Quenched free energy of a disordered three-state Potts chain in fields

Each site of an infinite chain has one of three colours. A step adds a site, with weight u, v or w for its colour, times x if it repeats the last one. Steps are independently of type A with (u, v, w) = (1, 1, 3), B with (u, v, w) = (1, 3, 1) or C with (u, v, w) = (3, 1, 1), equally likely, and x = 4 throughout. Bound γ = lim ⟨ln Z⟩/N = −βf per step.

Bounds are rounded outwards (lower ones down, upper ones up), and the gaps between them come from the printed numbers.

The state is the last colour. From the old state (row) to the new (column), the transfer matrices are A = [4 1 3; 1 4 3; 1 1 12], B = [4 3 1; 1 12 1; 1 3 4] and C = [12 1 1; 3 4 1; 3 1 4].

By Jensen, averaging Z itself bounds γ from above: (1/3)A + (1/3)B + (1/3)C = [20 5 5; 5 20 5; 5 5 20]/3 has the characteristic polynomial λ³ − 20λ² + 125λ − 250 and top eigenvalue 10, so γ ≤ 2.3026. Multiplying each type's matrix by some c > 0 only adds ⟨ln c⟩ to γ, but can improve this annealed bound (Morita). Here that gains nothing. Such weights on runs of 2 and 3 steps give 2.2970 and 2.29597. From below, ln Z is convex in the entries' logarithms, so each entry may be replaced by its geometric mean: [5.76900 1.44225 1.44225; 1.44225 5.76900 1.44225; 1.44225 1.44225 5.76900] has eigenvalue 8.6535, and γ ≥ 2.1579.

End the product of matrices with the column e = (1, 1, 1), which doesn't change γ. A step M after the k steps W multiplies Z by a weighted mean of the ratios of WMe's components to We's, whatever came earlier. So the mean logarithms of the least and greatest ratio bound γ.
k = 0: Ae = (8, 8, 14): 8 to 14; Be = (8, 14, 8): 8 to 14; Ce = (14, 8, 8): 8 to 14. So ln 8 ≤ γ ≤ ln 14, or 2.079 ≤ γ ≤ 2.640.
k = 1: AAe = (82, 82, 184): 41/4 to 92/7; ABe = (70, 88, 118): 59/7 to 11; ACe = (88, 70, 118): 59/7 to 11; BAe = (70, 118, 88): 59/7 to 11; BBe = (82, 184, 82): 41/4 to 92/7; BCe = (88, 118, 70): 59/7 to 11; CAe = (118, 70, 88): 59/7 to 11; CBe = (118, 88, 70): 59/7 to 11; CCe = (184, 82, 82): 41/4 to 92/7. So 2.196 ≤ γ ≤ 2.458.
k = 2: AAAe = (962, 962, 2372): 481/41 to 593/46; AABe = (722, 776, 1574): 787/92 to 388/41; AACe = (776, 722, 1574): 787/92 to 388/41; ABAe = (662, 806, 1244): 403/44 to 622/59; ABBe = (758, 1064, 1250): 625/59 to 133/11; ABCe = (680, 770, 1046): 35/4 to 68/7; ACAe = (806, 662, 1244): 403/44 to 622/59; ACBe = (770, 680, 1046): 35/4 to 68/7; ACCe = (1064, 758, 1250): 625/59 to 133/11; BAAe = (758, 1250, 1064): 625/59 to 133/11; BABe = (662, 1244, 806): 403/44 to 622/59; BACe = (680, 1046, 770): 35/4 to 68/7; BBAe = (722, 1574, 776): 787/92 to 388/41; BBBe = (962, 2372, 962): 481/41 to 593/46; BBCe = (776, 1574, 722): 787/92 to 388/41; BCAe = (770, 1046, 680): 35/4 to 68/7; BCBe = (806, 1244, 662): 403/44 to 622/59; BCCe = (1064, 1250, 758): 625/59 to 133/11; CAAe = (1250, 758, 1064): 625/59 to 133/11; CABe = (1046, 680, 770): 35/4 to 68/7; CACe = (1244, 662, 806): 403/44 to 622/59; CBAe = (1046, 770, 680): 35/4 to 68/7; CBBe = (1250, 1064, 758): 625/59 to 133/11; CBCe = (1244, 806, 662): 403/44 to 622/59; CCAe = (1574, 722, 776): 787/92 to 388/41; CCBe = (1574, 776, 722): 787/92 to 388/41; CCCe = (2372, 962, 962): 481/41 to 593/46. So 2.249 ≤ γ ≤ 2.367.

Gaps are relative to the plain annealed bound's excess over the last row's midpoint, 0.0069.
k | sequences | γ ≥ | γ ≤ | gap | time
2 | 27 | 2.249 | 2.367 | 1710% | <0.01 s
3 | 81 | 2.274 | 2.326 | 754% | <0.01 s
4 | 243 | 2.286 | 2.309 | 333% | <0.01 s
5 | 729 | 2.2915 | 2.3013 | 142% | <0.01 s
6 | 2,187 | 2.2939 | 2.2981 | 61% | 0.01 s
7 | 6,561 | 2.2949 | 2.2968 | 28% | 0.04 s
8 | 19,683 | 2.29538 | 2.29617 | 11% | 0.09 s
10 | 177,147 | 2.29567 | 2.29582 | 2.2% | 1 s

The periodic chain ABC = [390 169 121; 363 268 139; 507 271 268] grows at 2.2190 per step, below γ. Long pure stretches, with eigenvalues (17 + √73)/2, (17 + √73)/2 and (17 + √73)/2, give 2.5473, above γ.